Two-sided bounds for a Dirac particle in the Deutsch potential

In the continuum in two dimensions (ħ = c = 1, unit mass), the radial Dirac equations are G′ + κG/r = (1 + E − V)F and F′ − κF/r = (1 − E + V)G, with V = −0.4(1 − e^(−r))/r. Bound the lowest level above −1 for κ = −1/2, κ = −3/2 and κ = 1/2. Errors are relative to the binding energy 1 − E.

Bounds are rounded outwards (lower ones down, upper ones up). Errors come from the printed numbers.

Eliminating F shows that Q = ∫[(G′ + κG/r)²/(1 + E − V) + (1 − E + V)G²] dr vanishes on an eigenfunction. Its denominator is positive for E > −1, as V ≤ 0. Completing the square with any guess y(r) for −F/G gives Q ≥ ∫(1 + y²)(L − E)G² dr, where L = V + (1 − y² + y′ − 2κy/r)/(1 + y²). So E ≥ inf L. Since Q falls as E rises, any G with Q < 0 at a trial energy under 1 puts a level below it (Talman's minimax). Averages are taken in G². From a simple start, and with coefficients from convex optimization, each step adds the term that does best and can be rounded and proved in interval arithmetic, with near ties going to the shorter formula. A few of the others, picked by rank, are compared with it, using unrounded and uncertified optima. The tables give L at a few radii, the lower bound's error, and the time to round and prove it. Errors are measured from the middle of a validated node count's interval.

Take κ = −1/2. As V ≥ −0.4/r, E ≥ √(1 − (0.4/0.5)²) ≥ 0.600 (266%).
1. With y = 0.17, L = V + (0.9711 + 0.17/r)/1.0289 ≥ 0.846, tightest at r ≈ 1.4.
2. Adding r/√(4 + r²) removes 91% of the error. That gain would be 99% as large with e^(−0.5r) and 43% with r/(5 + r). With y = 0.02 + 0.181r/√(4 + r²), y′ + y/r = 0.02/r + 0.181(8 + r²)/(4 + r²)^(3/2) and L ≥ 0.8866, tightest at r ≈ 0.49 and 2.6.
3. Adding r/(2 + r) removes 63% of the error. That gain would be 71% as large with r/(100 + r²) and 26% with r e^(−0.2r). With y = 0.013 + 0.1r/√(4 + r²) + 0.129r/(2 + r), y′ + y/r = 0.013/r + 0.1(8 + r²)/(4 + r²)^(3/2) + 0.129(4 + r)/(2 + r)² and L ≥ 0.8891, tightest at r ≈ 0.58 and 2.7.
4. Adding 1/(10 + r) removes 88% of the error. That gain would be 96% as large with e^(−0.1r) and 21% with e^(−2r). With y = −0.08 + 0.033r/√(4 + r²) + 0.2731r/(2 + r) + 0.801/(10 + r), y′ + y/r = −0.08/r + 0.033(8 + r²)/(4 + r²)^(3/2) + 0.2731(4 + r)/(2 + r)² + 8.01/(r(10 + r)²) and L ≥ 0.89041, tightest at r ≈ 0.28, 2.2 and 8.5.
A node count gives 0.8905871 < E < 0.8905872.
step | L(0.3) | L(1.1) | L(2.5) | L(4.6) | L(9) | error | time
1 | 1.149 | 0.851 | 0.863 | 0.894 | 0.918 | 41% | 10 ms
2 | 0.8932 | 0.8912 | 0.8868 | 0.8917 | 0.9030 | 3.6% | 80 ms
3 | 0.8960 | 0.8907 | 0.8892 | 0.8905 | 0.8917 | 1.4% | 0.1 s
4 | 0.89042 | 0.89076 | 0.89045 | 0.89071 | 0.89043 | 0.16% | 0.3 s
G = √r e^(−0.32r) has ⟨V⟩ = −32/205 ≈ −0.156098 and ⟨0.32²/(1.894 − V)⟩ ≈ 0.050020, whose sum is below −0.106, so E ≤ 0.894 (3.1%). G = √r e^(−0.426√(r² + 4)) has ⟨V⟩ ≈ −0.15992983 and ⟨(0.426r/√(4 + r²))²/(1.89064 − V)⟩ ≈ 0.05056908, whose sum is below −0.10936, so E ≤ 0.89064 (0.048%). The Schrödinger equation gives about 0.891013, rest mass included, which these bounds exclude even without the node count.

Take κ = −3/2. As V ≥ −0.4/r, E ≥ √(1 − (0.4/1.5)²) ≥ 0.9637 (8.3%).
1. With y = 0.13, L = V + (0.9831 + 0.39/r)/1.0169 ≥ 0.964, tightest at r ≈ 5.0.
2. Adding r/√(4 + r²) removes 86% of the error. That gain would be 99% as large with e^(−0.5r). With y = 0.0093 + 0.12r/√(4 + r²), y′ + 3y/r = 0.0279/r + 0.12(16 + 3r²)/(4 + r²)^(3/2) and L ≥ 0.96613, tightest at r ≈ 6.7.
3. Adding e^(−r) removes 84% of the error. That gain would be 90% as large with r/√(25 + r²). With y = −0.019 + 0.14827r/√(4 + r²) + 0.0456e^(−r), y′ + 3y/r = −0.057/r + 0.14827(16 + 3r²)/(4 + r²)^(3/2) + 0.0456(3/r − 1)e^(−r) and L ≥ 0.96642, tightest at r ≈ 3.9 and 11.
A node count gives 0.96647468 < E < 0.96647469.
step | L(2) | L(4.2) | L(7.4) | L(12) | L(20) | error | time
1 | 0.9856 | 0.9643 | 0.9646 | 0.9654 | 0.9659 | 7.4% | 20 ms
2 | 0.97051 | 0.96647 | 0.96614 | 0.96626 | 0.96646 | 1.0% | 0.1 s
3 | 0.967009 | 0.966426 | 0.966456 | 0.966427 | 0.966534 | 0.16% | 0.3 s
G = r^(3/2) e^(−0.25r) has ⟨V⟩ = −26/405 ≈ −0.0641975 and ⟨0.25²/(1.96659 − V)⟩ ≈ 0.0307859, whose sum is below −0.03341, so E ≤ 0.96659 (0.34%). G = r^(3/2) e^(−0.255√(r² + 2.25)) has ⟨V⟩ ≈ −0.063456749 and ⟨(0.255r/√(2.25 + r²))²/(1.9664774 − V)⟩ ≈ 0.029934110, whose sum is below −0.0335226, so E ≤ 0.9664774 (0.0081%).

Take κ = 1/2.
1. With y = −0.847/r + 0.12, y′ − y/r = 1.694/r² − 0.12/r and L ≥ 0.9593, tightest at r ≈ 5.1.
2. Adding r/(1 + r²) removes 93% of the error. That gain would be 98% as large with r/(0.2 + r). With y = −0.845/r + 0.1343 − 0.17r/(1 + r²), y′ − y/r = 1.69/r² − 0.1343/r + 0.34r²/(1 + r²)² and L ≥ 0.96447, tightest at r ≈ 3.8 and 30.
3. Adding r/(0.04 + r²) removes 63% of the error. That gain would be 94% as large with r/√(1 + r²). With y = −0.84/r + 0.1338 − 0.12r/(1 + r²) − 0.0565r/(0.04 + r²), y′ − y/r = 1.68/r² − 0.1338/r + 0.24r²/(1 + r²)² + 0.113r²/(0.04 + r²)² and L ≥ 0.96471, tightest at r ≈ 4.2 and 26.
A node count gives 0.96484939 < E < 0.96484940.
step | L(1) | L(3.8) | L(7) | L(11) | L(20) | error | time
1 | 1.0853 | 0.9610 | 0.9603 | 0.9630 | 0.9663 | 16% | 80 ms
2 | 0.97642 | 0.96449 | 0.96467 | 0.96460 | 0.96450 | 1.1% | 0.2 s
3 | 0.96478 | 0.96473 | 0.96484 | 0.96480 | 0.96472 | 0.40% | 0.3 s
G = r^(3/2) e^(−0.26r) has ⟨V⟩ = −27391/411540 ≈ −0.06655732 and ⟨(2/r − 0.26)²/(1.964906 − V)⟩ ≈ 0.03146262, whose sum is below −0.035094, so E ≤ 0.964906 (0.16%). G = r^1.59 e^(−0.275r) has ⟨V⟩ ≈ −0.066617350 and ⟨(2.09/r − 0.275)²/(1.9648533 − V)⟩ ≈ 0.031470610, whose sum is below −0.0351467, so E ≤ 0.9648533 (0.011%).

Without the node counts, the best bounds above put E(−3/2) − E(−1/2) between 0.07578 and 0.07607, and E(1/2) − E(−3/2) between −0.00177 and −0.00156, which fixes the sign of this spin–orbit splitting.